Ground state of 29 particles with the Yukawa repulsion exp(−r)/r in a 2D quartic trap

29 identical classical particles move in 2 dimensions, each with the energy U = ρ⁴/4 at distance ρ from the centre. Each of the 406 pairs adds v = exp(−r)/r, with r the straight-line distance. Enclose the lowest energy E₀ over all configurations.

Bounds are rounded outwards (lower ones down, upper ones up). Gaps come from the printed bounds.

The tangent in r² at r = 1.92 gives v ≥ 0.18784 − 0.030242r² (rounded outwards). As Σ_pairs r² ≤ 29 Σρ², each particle is left with U − 0.877018ρ² ≥ −0.76917, and E₀ ≥ 53.9. A regular 29-gon at ρ = 1.59 has the distances 0.344, 0.684, 1.015, 1.335, 1.639, 1.924, 2.187, 2.424, 2.632, 2.81, 2.954, 3.064, 3.138, 3.175. Unrounded, they give v = 2.062, 0.7384, 0.3568, 0.1970, 0.1184, 0.07584, 0.05134, 0.03655, 0.02733, 0.02144, 0.01764, 0.01524, 0.01382, 0.01316, with U = 1.59782, so E₀ ≤ 155.0.

The best of 600 numerical descents (one mirror line), with its particles grouped by ρ, and with distances and energies from the unrounded positions:
particles | ρ | azimuths φ (°) | nearest r | ΣU | Σv within
3 | 0.42 to 0.43 | 70 191 312 | 0.72 | 0.024 | 1.952
10 | 1 to 1.14 | 11 47 84 119 155 191 227 263 298 335 | 0.65 to 0.67 | 3.450 | 11.705
16 | 1.7 to 1.76 | 0 22 44 67 90 112 134 157 179 203 225 248 270 292 315 338 | 0.65 to 0.69 | 35.932 | 17.790
Pairs between rows add 10.649 (1 with 2), 5.350 (1 with 3), 28.600 (2 with 3). The total, verified and rounded up, gives E₀ ≤ 115.46.

Let K(x, x′) = Σ_m K_m(ρ, ρ′) cos m(φ − φ′). If each K_m is a positive semidefinite form in a few functions of ρ, then Σ_ij K, with i = j included, is a sum of squares. Subtracting it and sharing the one-body terms among the pairs gives E₀ ≥ 406 min [v − 2K(x, x′) + W(x) + W(x′)] with W = [U − K(x, x)]/28. With functions adapted to the trial configuration above, a semidefinite program picks K at sampled positions, and the minimum is then bounded rigorously on small cells, and far out by the growth of U. Its dual, the relaxed optimum, is a pair distribution that no configuration need have. The table gives its (uncertified) particle count and mean ρ in zones cut midway between the rows above. Gaps are relative to 29a|v′(a)| = 38.1, with a = 0.655 the median nearest distance.
functions for m = 0, 1, … | relaxed optimum | lower bound | gap | seconds
4 2 2 1 1 | 3.99 at 0.58, 7.26 at 1.32, 17.75 at 1.57 | 94.8 | 54% | 6.6
5 3 3 2 2 1 1 1 1 | 3.67 at 0.53, 4.93 at 1.03, 20.4 at 1.6 | 107.46 | 21% | 6.7
6 5 4 4 3 3 3 2 2 1 1 1 1 | 1.68 at 0.28, 9.66 at 0.97, 17.66 at 1.69 | 114.08 | 3.6% | 9.8
9 7 6 6 6 5 5 4 4 3 3 3 2 2 1 1 1 1 | 3.61 at 0.48, 9.75 at 1.11, 15.64 at 1.74 | 115.23 | 0.60% | 15
11 9 9 8 8 8 7 7 6 6 5 5 5 4 4 3 3 3 2 2 2 1 1 1 1 | 3.47 at 0.47, 9.81 at 1.1, 15.72 at 1.74 | 115.30 | 0.42% | 56

A harmonic costs nothing on a thin ring where its own sum vanishes. On the trial's largest row, the unrounded angles give Σ_ij cos m(φ − φ′) = 0.001, 0.0001, 0.06, 0.0002, 2×10⁻⁵, 0.03, 0.01, 0.0001, 0.01, 0.09, 2×10⁻⁷, 0.001, 1.02, 0.002 for m = 1 to 14. Of the best kernel's gap of 0.16 (with shares from unrounded values), 14% is the trial's Σ_ij K, led by m = 0 (5%). Passing from sampled positions to whole cells loses 69%, and the rest is pairs above the minimum.

The number n of particles with ρ < 0.6875 is 3 in the trial and 3.47 in the best kernel's relaxed optimum. Once n is fixed, pairs with two, one or no particles there can have separate minima. For n = 3 a new kernel gives 3 × 0.28098 + 78 × 0.28255 + 325 × 0.28444 ≥ 115.32. One more kernel is made for n = 0 to 2 together and one for n = 4 to 29 together (158 s in all), and each n takes the best bound from any kernel, the earlier ones included:
n | E, at least
0 | 115.58
1 | 115.49
2 | 115.39
3 | 115.32
4 | 115.33
5 | 115.43
6 to 29 | 115.54
Bounds above 115.46 rule out all but n = 2 to 5 for a ground state. In all, 115.32 ≤ E₀ ≤ 115.46, a gap of 0.37% against the tangent's 162%.